Magnetization steps of spins 3/2 on a 12-site fragment of the body-centred cubic lattice

All 12 sites have spin s = 3/2. H = Σ J Sᵢ·Sⱼ over 16 bonds:
J = 1 on 1–3, 1–4, 2–3, 2–4, 3–5, 3–6, 4–7, 4–8, 5–9, 5–10, 6–9, 6–10, 7–11, 7–12, 8–11, 8–12
Bound the lowest energy E(S) of each total spin. With M the total Sᶻ, which M are provably the ground state's in H − hM?

Bounds on E(S) are rounded outwards (lower ones down, upper ones up). Gaps, steps and percentages come from the printed numbers.

The polarized state has E(18) = 16×2.25 = 36. A magnon Σ uᵢS⁻ᵢ lowers this by ε if εuᵢ = Σⱼ J sⱼ(uᵢ − uⱼ). Here Σⱼ J sⱼ is 3 on {1,2,9,10,11,12}, 6 on {3,4} and 4.5 on {5,6,7,8}, which leads to ε(ε − 3/2)(ε − 3)³(ε − 9/2)²(ε − 6)(ε − 9)(ε³ − (27/2)ε² + 45ε − 27/2) = 0. The largest ε is 9. With each spin split into 2s spins 1/2, magnons are bosons whose hard cores and SᶻSᶻ repulsion (J > 0) only raise the energy, so E(18 − k) ≥ 36 − 9k, and ε is the saturation field. A mode with this ε has u = 2 on {1,2,5,6,7,8}, −1 on {9,10,11,12} and −4 on {3,4}.

For S = 16, split H − 9M into solvable pieces and their symmetry images, whose minima add up to a lower bound. S(A) sums the spins on the sites A, and a ⊗ b → c gives the sizes of two spins and of their sum. M′ is a piece's own M:
  0.5 S₃·S(1,5) − 2.25M′ is least at 3/2 ⊗ 3 → 7/2: 0.5×0 − 2.25×(7/2) = −7.875 [8 images]
  S₅·S(9,10) − 4.5M′ is least at 3/2 ⊗ 3 → 7/2: 0 − 4.5×(7/2) = −15.75; likewise S₆·S(9,10), S₇·S(11,12) and S₈·S(11,12)
Bonds in several pieces get their full J: 2×0.5 = 1 on 1–3, 3–5 (and bonds equivalent by symmetry). The pieces' fields total 4×2.25 = 9 on 1, 2, 3, 4; 4.5 + 2×2.25 = 9 on 5, 6, 7, 8; 2×4.5 = 9 on 9, 10, 11, 12. The sum is −8×7.875 − 4×15.75 = −126, so at M = S, E(S) ≥ −126 + 9S.

A moment bound minimizes ⟨H⟩ requiring only ⟨O†O⟩ ≥ 0 for spin polynomials O of a given degree (at degree 3, scalars and vectors on connected sites), and that S² acts as S(S+1) in the moments used. From degree 2 it also uses two facts about a sector's lowest state: ⟨[H, Sᵢ·Sⱼ×Sₖ]⟩ = 0, and ⟨[O, [H, O]]⟩ ≥ 0 for O = Σ c Sᵢ·Sⱼ. At S = 16 the sizes are 15 (<0.1 s), 261 (0.2 s) and 663 (0.8 s) moments. Certified bounds on E(S), with the pieces retuned for each S:
S | multiplets | magnons ≥ | pieces ≥ | degree 1 ≥ | degree 2 ≥ | degree 3 ≥ | trial ≤
17 | 11 | 27.000 | 27.000 | 3.761 | 26.813 | 26.999 | 27.000
16 | 66 | 18.000 | 18.000 | −4.015 | 18.271 | 18.484 | 18.513
15 | 286 | 9.000 | 9.118 | −11.229 | 10.352 | 10.609 | 10.679
14 | 989 | 0.000 | 1.142 | −17.891 | 3.040 | 3.330 | 3.402
13 | 2871 | −9.000 | −6.318 | −24.011 | −3.676 | −3.364 | −3.263
12 | 7216 | −18.000 | −13.177 | −29.599 | −9.809 | −9.485 | −9.383
11 | 16,016 | −27.000 | −19.604 | −34.665 | −15.374 | −15.048 | −14.924
10 | 31,812 | −36.000 | −24.907 | −39.219 | −20.388 | −20.065 | −19.943
9 | 57,068 | −45.000 | −29.416 | −43.272 | −24.864 | −24.547 | −24.412
8 | 93,016 | −54.000 | −33.000 | −46.838 | −28.812 | −28.506 | −28.376
7 | 138,216 | −63.000 | −36.000 | −49.931 | −32.240 | −31.951 | −31.815
6 | 187,396 | −72.000 | −39.000 | −52.569 | −35.159 | −34.893 | −34.767
5 | 231,308 | −81.000 | −41.000 | −54.773 | −37.579 | −37.346 | −37.224
4 | 258,192 | −90.000 | −42.500 | −56.563 | −39.520 | −39.325 | −39.220
3 | 256,816 | −99.000 | −43.334 | −57.962 | −41.006 | −40.852 | −40.764
2 | 220,286 | −108.000 | −44.000 | −58.991 | −42.071 | −41.953 | −41.893
1 | 149,226 | −117.000 | −44.500 | −59.666 | −42.742 | −42.659 | −42.626
0 | 52,844 | −126.000 | −45.000 | −60.001 | −43.044 | −42.995 | −42.990

Relative to the spectrum's width, about 36 + 42.99 = 78.99, the worst gaps to the trial energies are 105% for magnons (at S = 0), 6.3% for pieces (at S = 9), 29% for degree 1 (at S = 17), 0.57% for degree 2 (at S = 9) and 0.17% for degree 3 (at S = 7).

M = S is lowest wherever its trial energy − hS is below the lower bound − hS′ of every other spin S′. That proves these steps below saturation:
  M = 0 between h = 0 and −42.659 + 42.99 = 0.331
  M = 1 between h = −42.626 + 42.995 = 0.369 and −41.953 + 42.626 = 0.673
  M = 2 between h = −41.893 + 42.659 = 0.766 and −40.852 + 41.893 = 1.041
  M = 3 between h = −40.764 + 41.953 = 1.189 and −39.325 + 40.764 = 1.439
  M = 4 between h = −39.22 + 40.852 = 1.632 and −37.346 + 39.22 = 1.874
  M = 5 between h = −37.224 + 39.325 = 2.101 and −34.893 + 37.224 = 2.331
  M = 6 between h = −34.767 + 37.346 = 2.579 and −31.951 + 34.767 = 2.816
  M = 7 between h = −31.815 + 34.893 = 3.078 and −28.506 + 31.815 = 3.309
  M = 8 between h = −28.376 + 31.951 = 3.575 and −24.547 + 28.376 = 3.829
  M = 9 between h = −24.412 + 28.506 = 4.094 and −20.065 + 24.412 = 4.347
  M = 10 between h = −19.943 + 24.547 = 4.604 and −15.048 + 19.943 = 4.895
  M = 11 between h = −14.924 + 20.065 = 5.141 and −9.485 + 14.924 = 5.439
  M = 12 between h = −9.383 + 15.048 = 5.665 and −3.364 + 9.383 = 6.019
  M = 13 between h = −3.263 + 9.485 = 6.222 and 3.33 + 3.263 = 6.593
  M = 14 between h = 3.402 + 3.364 = 6.766 and 10.609 − 3.402 = 7.207
  M = 15 between h = 10.679 − 3.33 = 7.349 and 18.484 − 10.679 = 7.805
  M = 16 between h = 18.513 − 10.609 = 7.904 and 27 − 18.513 = 8.487
  M = 17 between h = 27 − 18.484 = 8.516 and 36 − 27 = 9
The widest of these, at 8/9 of the full M, spans 6.5% of the saturation field. The graph is bipartite, so Lieb–Mattis gives S = 0 at h = 0 without any numerics.